Hydrogen in a spherical cavity with a screening cloud: Temple and Lehmann bounds

In atomic units, H = −½∇² − 1/r + 1 − (4/27)r² acts in the 3D continuum region r < 1.5, with ψ = 0 at r = 1.5. The terms after the first two are the potential of a uniform cloud of charge −1 that fills the ball. Enclose E, the lowest level with ℓ = 1. Levels are counted within that sector.

Bounds, including intermediate ones, are rounded outwards (lower ones down, upper ones up). Gaps and percentages come from the printed numbers.

If E < ρ ≤ E₂, the second level, then (H − E)(H − ρ) ≥ 0. That gives Temple's E ≥ ⟨H⟩ − variance/(ρ − ⟨H⟩) whenever ⟨H⟩ < ρ. The terms 1 − (4/27)r² are at least 2/3. Removing the wall at r = 1.5 lowers every level, to the Coulomb level n = 1 + 2 = 3, so E₂ ≥ −1²/(2·3²) + 2/3 ≥ 0.6111. A share 0.097 of the kinetic energy holds −1/r above its level n = 2, −0.125/0.097. The other 0.903 sees the empty cavity, whose second level exceeds 13.26, so E₂ ≥ 0.903·13.26 − 0.125/0.097 + 2/3 ≥ 11.35. The tangent 1/r ≤ (11/32)/r² + 8/11 turns the empty cavity's Bessel order 3/2 into 5/4. That function's second positive zero exceeds 7.372, so E₂ ≥ 7.372²/4.5 − 8/11 + 2/3 ≥ 12.01. Rounding down, take ρ = 12.

Put r = 1.5x and write the radial function as r f(x). On 0 < x < 1,
  Hf = [−2x f″ − 8f′ − (6 − 9x + 3x³)f]/(9x).
The measure is x⁴ dx, and f needs f(1) = 0. The first three basis functions are
  f₁ = 1 − x,  Hf₁ = (2/9)/x + 5/3 − x − (1/3)x² + (1/3)x³
  f₂ = x − x²,  Hf₂ = −(8/9)/x + 14/9 + (5/3)x − x² − (1/3)x³ + (1/3)x⁴
  f₃ = x² − x³,  Hf₃ = −20/9 + (10/3)x + (5/3)x² − x³ − (1/3)x⁴ + (1/3)x⁵
i, j | ⟨fᵢ, fⱼ⟩ | ⟨fᵢ, Hfⱼ⟩ | ⟨Hfᵢ, Hfⱼ⟩
1, 1 | 1/105 | 157/3780 | 4523/18711
1, 2 | 1/168 | 107/3780 | 168151/748440
2, 2 | 1/252 | 47/2079 | 181193/694980
1, 3 | 1/252 | 71/3465 | 1050419/4864860
2, 3 | 1/360 | 503/27720 | 893287/3243240
3, 3 | 1/495 | 8461/540540 | 753413/2432430

Alone, f₁ has ⟨H⟩ = 157/36 ≈ 4.361 and variance 6.362. Subtracting 6.362/7.639 ≈ 0.833 gives E ≥ 3.528.
The 2×2 secular equation 1485ε² − 27120ε + 86564 = 0 has roots 4.1225 and 14.141 (rounded up), so E ≤ 4.1225. Lehmann's vector, which maximizes the Temple bound, is near
  f = 3f₁ − 2f₂ = 3 − 5x + 2x²,
  Hf = (22/9)/x + 17/9 − (19/3)x + x² + (5/3)x³ − (2/3)x⁴,
with ⟨H⟩ = 5179/1254 ≈ 4.12998 and variance 0.2652. Subtracting 0.2652/7.870 ≈ 0.03370 gives E ≥ 4.0962.
The 3×3 secular equation ε³ − 48.1002ε² + 580.804ε − 1644.53 ≈ 0 has roots 4.1122, 12.839 and 31.150 (rounded up), so E ≤ 4.1122. Lehmann's vector is near
  f = 8f₁ + f₂ − 5f₃ = 8 − 7x − 6x² + 5x³,
  Hf = (8/9)/x + 26 − 23x − 12x² + (22/3)x³ + 2x⁴ − (5/3)x⁵,
with ⟨H⟩ = 460630/111891 ≈ 4.11677 and variance 0.06108. Subtracting 0.06108/7.883 ≈ 0.00775 gives E ≥ 4.10902.

More polynomials close the gap, which is given relative to Δ = E₂ − E ≈ 8.45:
functions | Ritz upper | Temple with Ritz's vector | Lehmann lower | gap/Δ | seconds
1 | 4.37 | 3.52 | 3.52 | 0.10 | 0.001
2 | 4.123 | 4.082 | 4.096 | 0.0032 | 0.002
3 | 4.1122 | 4.1035 | 4.1094 | 3.3e-4 | 0.003
4 | 4.111445 | 4.111331 | 4.111394 | 6.0e-6 | 0.004
6 | 4.111436846 | 4.111436785 | 4.111436816 | 3.6e-9 | 0.007

The lower bound that each floor gives, with three functions (the last is min Hψ/ψ for a polynomial with one node):
floor | ρ | Lehmann
free atom | 0.6111 | no bound
shared kinetic energy | 11.35 | 4.10864
inverse-square tangent | 12.01 | 4.10943
local energy | 12.56 | 4.11027
At ρ = 12, raising the lower bound from 4.1094 to 4.111436816 closes 73% of the 3-function gap.

The sector's lowest level of H + g/r is concave in g, with slope ⟨1/r⟩. Local-energy bounds put it above 4.23850 at g = 0.1, above 3.98387 at g = −0.1 and below 4.11144 at g = 0. The two chords give 1.2706 ≤ ⟨1/r⟩ ≤ 1.2757.